How much charge puts BHe⁶⁺'s 2pπ level at −50/9?

An electron in ℝ³ has H = −½Δ − λ(5/r_A + 2/r_B) in atomic units, with A and B fixed 1.2 apart. 2pπ is the lowest level with axial angular momentum 1. We enclose the coupling λ at which its energy is −50/9.

Bounds are rounded outwards (lower ones down, upper ones up), and the denominator ⟨P·WP⟩ is rounded down. Gaps come from the printed bounds.

Put ξ = (r_A+r_B)/1.2, η = (r_B−r_A)/1.2 and ψ = (x+iy)e^(−2ξ)P(ξ,η), with AB along z. Times 2r_Ar_B, the equation becomes LP = λWP, with W = 8.4ξ + 3.6η ≥ 4.8 and
LP = −(ξ²−1)(P_ξξ − 4P_ξ) − 4ξ(P_ξ − 2P) − (1−η²)(P_ηη − 4P) + 4ηP_η.
L is symmetric for the weight [(ξ²−1)(1−η²)]e^(−4ξ), under which ξ and η are independent, with ⟨ξ⟩ = 31/20, ⟨ξ²⟩ = 51/20, ⟨ξ³⟩ = 359/80, ⟨ξ⁴⟩ = 1361/160, ⟨η²⟩ = 1/5, ⟨η⁴⟩ = 3/35, ⟨η⁶⟩ = 1/21, ⟨η⁸⟩ = 1/33 and ⟨η¹⁰⟩ = 3/143.

λ is the lowest eigenvalue of this problem, and Temple's bound needs a floor ρ under the second. The values of 1/λ are the eigenvalues of the attraction relative to −½Δ + 50/9. For one charge Z they are (3/10)Z times 1/2 (once), 1/3, 1/4, …, from hydrogen's levels at m = 1. By Weyl's inequality, the sum's second is at most A's second plus B's first. So 1/λ₂ ≤ (3/2)(1/3) + (3/5)(1/2), and ρ = 5/4 will do. Adding the two top ones already gives λ ≥ 20/21.

L acts as
L(1) = 4 + 8ξ − 4η²,
L(η) = 8η + 8ξη − 4η³,
L(η²) = −2 + 14η² + 8ξη² − 4η⁴,
L(η³) = −6η + 22η³ + 8ξη³ − 4η⁵,
L(ξ) = −4 + 12ξ² − 4ξη²,
so P = 6 + ξ + 8η + 7η² + 3η³ has LP = 6 + 48ξ + 46η + 12ξ² + 64ξη + 74η² + 52ξη² + 34η³ + 24ξη³ − 28η⁴ − 12η⁵ and WP = 50.4ξ + 21.6η + 8.4ξ² + 70.8ξη + 28.8η² + 58.8ξη² + 25.2η³ + 25.2ξη³ + 10.8η⁴.
Then ⟨P·LP⟩/⟨P·WP⟩ ≈ 1630.23/1465.36, the mean, is between 1.1125 and 1.1126, so λ ≤ 1.1126. The residual f = LP − 1.11WP is
6 − 7.944ξ + 22.024η + 2.676ξ² − 14.588ξη + 42.032η² − 13.268ξη² + 6.028η³ − 3.972ξη³ − 39.988η⁴ − 12η⁵.
Averaged over η, f² is about 230.53 − 392.65ξ + 232.36ξ² − 56.718ξ³ + 7.1610ξ⁴, and its exact coefficients give ⟨f²⟩ ≤ 20.9. The variance is at most ⟨f²/W⟩/⟨P·WP⟩, and W ≥ 4.8 puts that under 20.9/(4.8×1465.36) ≤ 0.00298. Temple's bound, mean − variance/(ρ − mean), is λ ≥ 1.1125 − 0.00298/(5/4 − 1.1126) ≥ 1.090.

Goerisch's device recovers what W ≥ 4.8 wastes: for any polynomial w, ⟨f²/W⟩ ≤ 2⟨fw⟩ − ⟨Ww²⟩ + ⟨(f−Ww)²⟩/4.8. From 4.36 at w = 0, the best w of degrees (0,1) in ξ and η gives 3.20 (λ ≥ 1.0966), (1,2) gives 2.19 (λ ≥ 1.1016), (1,4) gives 1.46 (λ ≥ 1.1052), (2,6) gives 1.30 (λ ≥ 1.1060) and (4,8) gives 1.28 (λ ≥ 1.1061).

At w = 0, dropping any term but the 6 from 6 + ξ + 8η + 7η² + 3η³ leaves [0.30, 1.18] without 8η, [0.72, 1.14] without 7η², [1.036, 1.117] without 3η³ and [1.076, 1.114] without ξ.

Lehmann's method maximizes Temple's bound over all P of given degrees in ξ and η, still with ρ = 5/4. The small w has the same degrees as P, and the large w, which the gap refers to, one more in ξ and two more in η. Each row raises whichever degree turns out to help more.
degrees | λ ≥ (small w) | λ ≥ (large w) | λ ≤ | gap/λ | time
(0,0) | none | 0.601 | 1.199 | 54% | 4 ms
(0,1) | 0.828 | 1.004 | 1.134 | 12% | 4 ms
(0,2) | 1.044 | 1.085 | 1.115 | 2.7% | 10 ms
(0,3) | 1.081 | 1.100 | 1.113 | 1.2% | 10 ms
(1,3) | 1.1057 | 1.1086 | 1.1111 | 0.23% | 30 ms
(1,4) | 1.10990 | 1.11048 | 1.11089 | 0.037% | 50 ms
(2,4) | 1.11051 | 1.11071 | 1.11087 | 0.014% | 0.1 s
(2,5) | 1.110797 | 1.110832 | 1.110855 | 0.0021% | 0.1 s
(3,5) | 1.1108372 | 1.1108468 | 1.1108537 | 0.00062% | 0.2 s

By scaling, charges 5 and 2 at the distance 1.2λ have the energy (−50/9)/λ². By the virial theorem, distance times energy falls as they part, so BHe⁶⁺ at 1.2 has 2pπ above (−50/9)/1.110846 ≥ −5.002.